A two-electron InAs quantum dot in a magnetic field

Two electrons move in a continuous plane with ħω₀ = 0.5 meV of parabolic confinement and a perpendicular field of 0.1 T. InAs is modelled by one band with m* = 0.023, dielectric constant 15.2 and |g*| = 15, taking 1 hartree = 27211.4 meV and μ_B = 0.057884 meV/T as exact. Is the ground state a singlet or a triplet?

Bounds on ε, on energies and on the fields at which levels change order are rounded outwards (lower ones down, upper ones up). Percentages come from the printed bounds.

In meV, ½ħω_c = 0.057884 × 0.1/0.023 = 0.25167, ħω = √(0.5² + 0.25167²) = 0.55977, and the effective hartree is 27211.4 × 0.023/15.2² = 2.7089. So the relative motion is p² + r²/4 + λ/r with λ = √(2.7089/0.55977) = 2.1998. If λ/r raises its lowest level of angular momentum m by ε, the energy is 0.55977(2 + m + ε) − 0.25167m, less 15 × 0.057884 × 0.1 = 0.08683 for the triplets of odd m. Only m ≥ 0 can win.

In the free state, Bazley gives ε ≥ min(λ/⟨r⟩, 2), and first order ε ≤ λ⟨r⟩/(2m + 1). The tangent 1/r ≥ 3/2a − r²/2a³ leaves an oscillator.
m | ⟨r⟩ | Bazley | a | tangent | first order
0 | √(π/2) | 1.755 | 1.9 | 1.7367 + 1(√0.3586 − 1), so 1.335 | 2.758
1 | (3/2)√(π/2) | 1.170 | 2.3 | 1.4347 + 2(√0.6384 − 1), so 1.032 | 1.379
2 | (15/8)√(π/2) | 0.936 | 2.6 | 1.2691 + 3(√0.7497 − 1), so 0.866 | 1.034

Now let f be that state times n powers of r. Rayleigh–Ritz gives upper bounds, and the inner projection λ/r ≥ λ|g⟩⟨g|r|g⟩⁻¹⟨g|, on the functions g = (free Hamiltonian − energy)f, gives lower ones.
m | at λ = 0 | simple bounds | n = 8
0 | 1.120 | [2.101, 2.664] | [2.15360, 2.15361]
1 | 1.341 | [1.995, 2.113] | [2.03804, 2.03805]
2 | 1.736 | [2.259, 2.315] | [2.28683, 2.28684]
The tangent at a = 3 puts m = 3 above 2.382 even with the Zeeman term, and rises by about 0.26 for each further m. So the ground state is the m = 1 triplet, with the m = 0 singlet 0.11555 to 0.11557 meV higher. Of the listed m, the simple bounds would leave m = 0 and 1 open.

The first five m have these energies at other fields, where a higher m may lie lower.
B (T) | ħω | λ | m = 0 | m = 1 | m = 2 | m = 3 | m = 4
0 | √(0.25 + 0²) = 0.5000 | 2.328 | [1.963, 1.964] | [2.155, 2.156] | [2.519, 2.520] | [2.941, 2.942] | [3.390, 3.391]
0.025 | √(0.25 + 0.062917²) = 0.50394 | 2.318 | [1.975, 1.976] | [2.085, 2.086] | [2.411, 2.412] | [2.752, 2.753] | [3.163, 3.164]
0.05 | √(0.25 + 0.1258²) = 0.5156 | 2.292 | [2.013, 2.014] | [2.044, 2.045] | [2.338, 2.339] | [2.605, 2.606] | [2.986, 2.987]
0.15 | √(0.25 + 0.3775²) = 0.6265 | 2.079 | [2.362, 2.363] | [2.113, 2.114] | [2.335, 2.336] | [2.365, 2.366] | [2.686, 2.687]
0.2 | √(0.25 + 0.50334²) = 0.70947 | 1.954 | [2.618, 2.619] | [2.244, 2.245] | [2.454, 2.455] | [2.392, 2.393] | [2.709, 2.710]
0.3 | √(0.25 + 0.7550²) = 0.9056 | 1.730 | [3.207, 3.208] | [2.605, 2.606] | [2.820, 2.821] | [2.601, 2.602] | [2.941, 2.942]

These selected pairs of levels provably change order:
m | n | between (T) | width/upper end | time
0 and 1 | 2 | 0.0560 and 0.0615 | 8.9% | 0.30 s
0 and 1 | 3 | 0.06021 and 0.06022 | 0.017% | 0.26 s
1 and 3 | 8 | 0.29668 and 0.29669 | 0.0034% | 0.27 s